Local energies for the quantum Fredrickson–Andersen model on a square

The bonds ⟨ij⟩ are 1–2, 1–4, 2–3, 3–4. Each site is 0 or 1 (excited, at energy δ), and at least one is excited. A site flips with amplitude −g times its number of excited neighbours. Enclose the lowest eigenvalue E₀ for
  (a) g = 1; δ = 8
  (b) g = 3; δ = 1

Bounds are rounded outwards (lower ones down, upper ones up). Percentages come from the rounded numbers as printed.

(a) No off-diagonal element is positive, so by Perron–Frobenius some ground state is nonnegative and has every symmetry. Up to the site permutations (1 2 3 4) and (1 3), the amplitudes (with their weights) are ψ₁ on 1000 (4), ψ₂ on 1100 (4), ψ₃ on 1010 (2), ψ₄ on 1110 (4), ψ₅ on 1111 (1). The weight w counts the configurations that share an amplitude. H is symmetric for the squared norm Σ wψ², and ⟨H⟩ = Σ wψ(Hψ)/Σ wψ². On the amplitudes, H acts as
  (Hψ)₁ = 8ψ₁ − 2ψ₂
  (Hψ)₂ = −2ψ₁ + 16ψ₂ − 2ψ₄
  (Hψ)₃ = 16ψ₃ − 4ψ₄
  (Hψ)₄ = −2ψ₂ − 2ψ₃ + 24ψ₄ − 2ψ₅
  (Hψ)₅ = −8ψ₄ + 32ψ₅
The row sums are 6, 12, 12, 18, 24, so E₀ ≥ 6 (Gershgorin).

For any positive ψ, the lowest level is a weighted average of the entry-by-entry ratios Hψ/ψ, as the overlap of ψ with that nonnegative ground state shows. So the least ratio is a lower bound (Barta), while ⟨H⟩ is an upper bound. ψ = (3, 1, 1, 1, 1) gives Hψ = (22, 8, 12, 18, 24), with ratios of about 7.33, 8, 12, 18, 24. The least gives E₀ ≥ 22/3 ≥ 7.3333, and ⟨H⟩ = (264 + 32 + 24 + 72 + 24)/(36 + 4 + 2 + 4 + 1) = 416/47 ≤ 8.8511.

ψ = (16, 4, 1, 1, 1) gives Hψ = (120, 30, 12, 12, 24), with ratios 7.5, 7.5, 12, 12, 24. The least gives E₀ ≥ 15/2 = 7.5, and ⟨H⟩ = (7680 + 480 + 24 + 48 + 24)/(1024 + 64 + 2 + 4 + 1) = 2752/365 ≤ 7.5398.

ψ = (86, 21, 2, 3, 1) gives Hψ = (646, 158, 20, 24, 8), with ratios of about 7.51, 7.52, 10, 8, 8. The least gives E₀ ≥ 323/43 ≥ 7.5116, and ⟨H⟩ = (222224 + 13272 + 80 + 288 + 8)/(29584 + 1764 + 8 + 36 + 1) ≤ 7.5136.

Hence 7.5116 ≤ E₀ ≤ 7.5136, a gap of 0.41% of the trial energy's depth below the best unsymmetrized configuration (at 8). Numerically (uncertified) E₀ ≈ 7.51327, so the lower bound has 84% of the slack.

(b) Now
  (Hψ)₁ = ψ₁ − 6ψ₂
  (Hψ)₂ = −6ψ₁ + 2ψ₂ − 6ψ₄
  (Hψ)₃ = 2ψ₃ − 12ψ₄
  (Hψ)₄ = −6ψ₂ − 6ψ₃ + 3ψ₄ − 6ψ₅
  (Hψ)₅ = −24ψ₄ + 4ψ₅
The row sums are −5, −10, −10, −15, −20, so E₀ ≥ −20.

ψ = (1, 2, 3, 4, 6) gives Hψ = (−11, −26, −42, −54, −72), with ratios −11, −13, −14, −13.5, −12. The least gives E₀ ≥ −14, and ⟨H⟩ = (−44 − 208 − 252 − 864 − 432)/(4 + 16 + 18 + 64 + 36) = −300/23 ≤ −13.0434.

ψ = (3, 7, 11, 14, 20) gives Hψ = (−39, −88, −146, −186, −256), with ratios of about −13, −12.57, −13.27, −13.29, −12.8. The least gives E₀ ≥ −93/7 ≥ −13.2858, and ⟨H⟩ = (−468 − 2464 − 3212 − 10416 − 5120)/(36 + 196 + 242 + 784 + 400) ≤ −13.0759.

ψ = (14, 31, 51, 64, 90) gives Hψ = (−172, −406, −666, −840, −1176), with ratios of about −12.29, −13.10, −13.06, −13.125, −13.07. The least gives E₀ ≥ −105/8 = −13.125, and ⟨H⟩ = (−9632 − 50344 − 67932 − 215040 − 105840)/(784 + 3844 + 5202 + 16384 + 8100) ≤ −13.0788.

Hence −13.125 ≤ E₀ ≤ −13.0788, a gap of 0.33% of the trial energy's depth below the best unsymmetrized configuration (at 1). Numerically E₀ ≈ −13.0801, so the lower bound has 97% of the slack.